Error bounds on the dipole moment μ_z of 3-methylthiophene

3-Methylthiophene, C₅H₆S, has the SMILES Cc1ccsc1, whose order numbers its heavy atoms. Its heavy atoms are held planar, with these (x, y, z) in Å and their images under x → −x: C1 (0, −0.24, −1.73), C2 (0, −0.17, −0.22), C3 (0, 1.05, 0.53), C4 (0, 0.84, 1.88), S5 (0, −0.81, 2.25), C6 (0, −1.25, 0.61), H on C1 (0, −1.27, −2.08), H on C1 (−0.88, 0.26, −2.15). The other hydrogens lie on the outer bisectors, with C–H = 1.09 Å. π means odd in x. Ĥ is the Coulomb Hamiltonian of 8 π electrons (44 more are frozen) in 7 orbitals: π₁² π₂² π₃² π₄² of Hartree–Fock (RHF) in cc-pVDZ, and the 3 virtual π combinations closest to the STO-3G space. Its rounded integrals define a finite-basis problem, not the continuum one. Energies are in mEh, with totals counted from E(RHF) = −590.360 Eh. The Fock levels are π₁ −577 (42% on C1), π₂ −509 (31% on S5), π₃ −333 (47% on S5), π₄ −320 (37% on C6), π₅ 235, π₆ 354 (34% each on C2 and C3) and π₇ 655 (47% each on C1 and H). Percentages are uncertified weights of orbitals on atoms (all H together) and, below, of vectors in excitations i → a of the RHF determinant (only the largest are listed).

ψ is the lowest of 490 ¹A′ states (in Cs), and A is the dipole moment μ_z, Σqz over all charges q, about the centre of nuclear charge (in D). Operators are projected on these states. Enclose ⟨A⟩ in ψ from the means E, a and standard deviations σ, Δ of Ĥ, A in trial states φ: the normalized Møller–Plesset wavefunctions through a given order. A sharp floor under the second level may be used. Bounds are rounded outwards. Widths are taken from the printed bounds; other table entries, intermediate steps and diagnostics use unrounded values.

As an exception, ratios quoted in the text come from the printed numbers. Bounds on sin θ and the margin after ± are rounded up, and the worst-case cos θ down.

The one-electron matrix of A has the rounded eigenvalues −7.18, −5.44, 0.61, 1, 4.56, 11.74, 14.13, and the frozen electrons add −14.71. Filling the unrounded ones from either end with 4 pairs gives A₋ = −36.8 ≤ A ≤ A₊ = 48.2. Shell by shell, RHF gives −14.706 (frozen electrons) + 2×10.068 (π₁) − 2×0.329 (π₂) − 2×2.561 (π₃) − 2×0.293 (π₄) ≈ −0.94. The determinant's Δ² = 2×3.40² (π₃ → π₅) + 2×2.71² (π₄ → π₆) + 2×0.688² (π₁ → π₇) + 2×0.578² (π₁ → π₆) + 2×0.527² (π₂ → π₅) + 2×0.519² (π₂ → π₇) + … ≈ 6.45², and its σ² = 222² is 14% π₁² → π₇², 12% π₄² → π₅² and 9.7% π₃ π₄ → π₅ π₆. The second ¹A′ level (50% π₃ → π₅), rounded down, is β = 253. A verified Cholesky factorization of Ĥ − β plus a rank-one term proves that only ψ lies below it (this step needs the whole matrix, and is not timed below).

Write ψ = φ cos θ + χ sin θ, with χ ⊥ φ. Any admixture of levels above β adds to the spread of φ's energy, so (Temple, Eckart) tan θ ≤ σ/(β − E), which for order 1 is 89.15/(253 + 43.8): at worst, sin θ = 0.2877 and cos θ = 0.9577. If B ⪰ 0 has mean b in φ, Cauchy–Schwarz gives ⟨B⟩ ≥ ⟨ψ|B|φ⟩²/b ≥ (b cos θ − Δ sin θ)²/b for a positive bracket (Weinhold). Here a = −0.93 and Δ = 5.900. For B = A + 36.8 the bracket is 35.87×0.9577 − 5.900×0.2877 = 32.66, so ⟨A⟩ ≥ −36.8 + 32.66²/35.87 ≈ −7.1. For B = 48.2 − A the bracket is 49.13×0.9577 − 5.900×0.2877 = 45.35, so ⟨A⟩ ≤ 48.2 − 45.35²/49.13 ≈ 6.4. Without Δ, the bound a ± (A₊ − A₋) sin θ = −0.93 ± 24.5 is 3.6 times as wide.

The same steps for each trial state, with the milliseconds taken to find it, give:
φ | dimension | ms | E | σ | a | Δ | sin θ ≤ | lower | upper
RHF | 1 | <0.1 | 0.0 | 222 | −0.94 | 6.45 | 0.660 | −22.5 | 26.5
order 1 | 91 | 0.2 | −43.8 | 89.2 | −0.93 | 5.90 | 0.288 | −7.1 | 6.4
order 2 | 420 | 0.3 | −51.3 | 42.9 | −0.93 | 5.71 | 0.140 | −3.2 | 1.6
order 3 | 490 | 0.4 | −53.0 | 21.9 | −0.95 | 5.63 | 0.0715 | −2.0 | 0.1
order 4 | 490 | 0.6 | −53.4 | 11.2 | −0.98 | 5.58 | 0.0367 | −1.44 | −0.50
order 6 | 490 | 0.8 | −53.5 | 2.83 | −1.01 | 5.55 | 0.00922 | −1.12 | −0.89
order 8 | 490 | 1 | −53.5 | 0.646 | −1.015 | 5.54 | 0.00211 | −1.039 | −0.991

The RHF value, −0.9364, is first excluded by order 8, and that proves that correlation in this space lowers ⟨A⟩ by 0.054 to 0.103 D. ⟨A⟩ is negative, as order 4 is the first to prove. The width at order 8 is 60% of 0.0804, the distance from RHF's −0.9364 to the uncertified true −1.0168.

Diagonalization (uncertified) gives E₀ = −53.52 and ⟨A⟩ = −1.0168, and locates the slack. For some of the trial states, the table compares the bound on sin θ that an exact E₀ would allow with the true value, and then shows what the error χ is made of and how much it changes ⟨A⟩:
φ | E − E₀ | Eckart's √((E − E₀)/(β − E₀)) | true sin θ | χ | unsigned cosine of χ and (A − a)φ | linear term, sin 2θ ⟨χ, Aφ⟩ | ⟨A⟩ − a
order 1 | 9.7 | 0.18 | 0.12 | 87% doubles | 0.055 | −0.075 | −0.086
order 2 | 2.2 | 0.086 | 0.057 | 77% doubles | 0.14 | −0.088 | −0.090
order 3 | 0.56 | 0.043 | 0.029 | 68% doubles | 0.20 | −0.065 | −0.065
order 4 | 0.14 | 0.022 | 0.014 | 61% doubles | 0.25 | −0.040 | −0.040
order 6 | 0.0080 | 0.0051 | 0.0034 | 53% doubles | 0.30 | −0.011 | −0.011

At order 2, the bound on sin θ is 2.5 times the truth: it allows for an error only 307 above E₀, while the root-mean-square excitation is 752. For order 2, (A − a)φ is 95% singles and χ mainly doubles, and taking the two as parallel overstates the linear term 7.1-fold.

With order 8's sin θ ≤ 0.00211, other observables are bounded too:
observable | range | RHF | a | Δ | lower | upper
number of promoted electrons, the total occupation of the orbitals that RHF leaves empty | [0, 6] | 0 | 0.1286 | 0.499 | 0.1265 | 0.1308
electron repulsion, Σ1/r_ij over pairs of the 8 active electrons (in Eh) | [6.24, 9.16] | 6.7431 | 6.6465 | 0.288 | 6.6452 | 6.6478

Varying C1–C2 (moving its two sides rigidly), with new orbitals, order 8 gives:
C1–C2 | β − E | σ | sin θ ≤ | range | a | Δ | lower | upper
1.30 Å | 304 | 0.641 | 0.00211 | [−34.7, 46.3] | −1.070 | 5.74 | −1.095 | −1.045
1.51 Å | 307 | 0.646 | 0.00211 | [−36.8, 48.2] | −1.015 | 5.54 | −1.039 | −0.991
1.70 Å | 308 | 0.652 | 0.00212 | [−38.7, 50] | −1.049 | 5.42 | −1.073 | −1.026
1.80 Å | 308 | 0.655 | 0.00213 | [−39.7, 50.9] | −1.093 | 5.38 | −1.117 | −1.070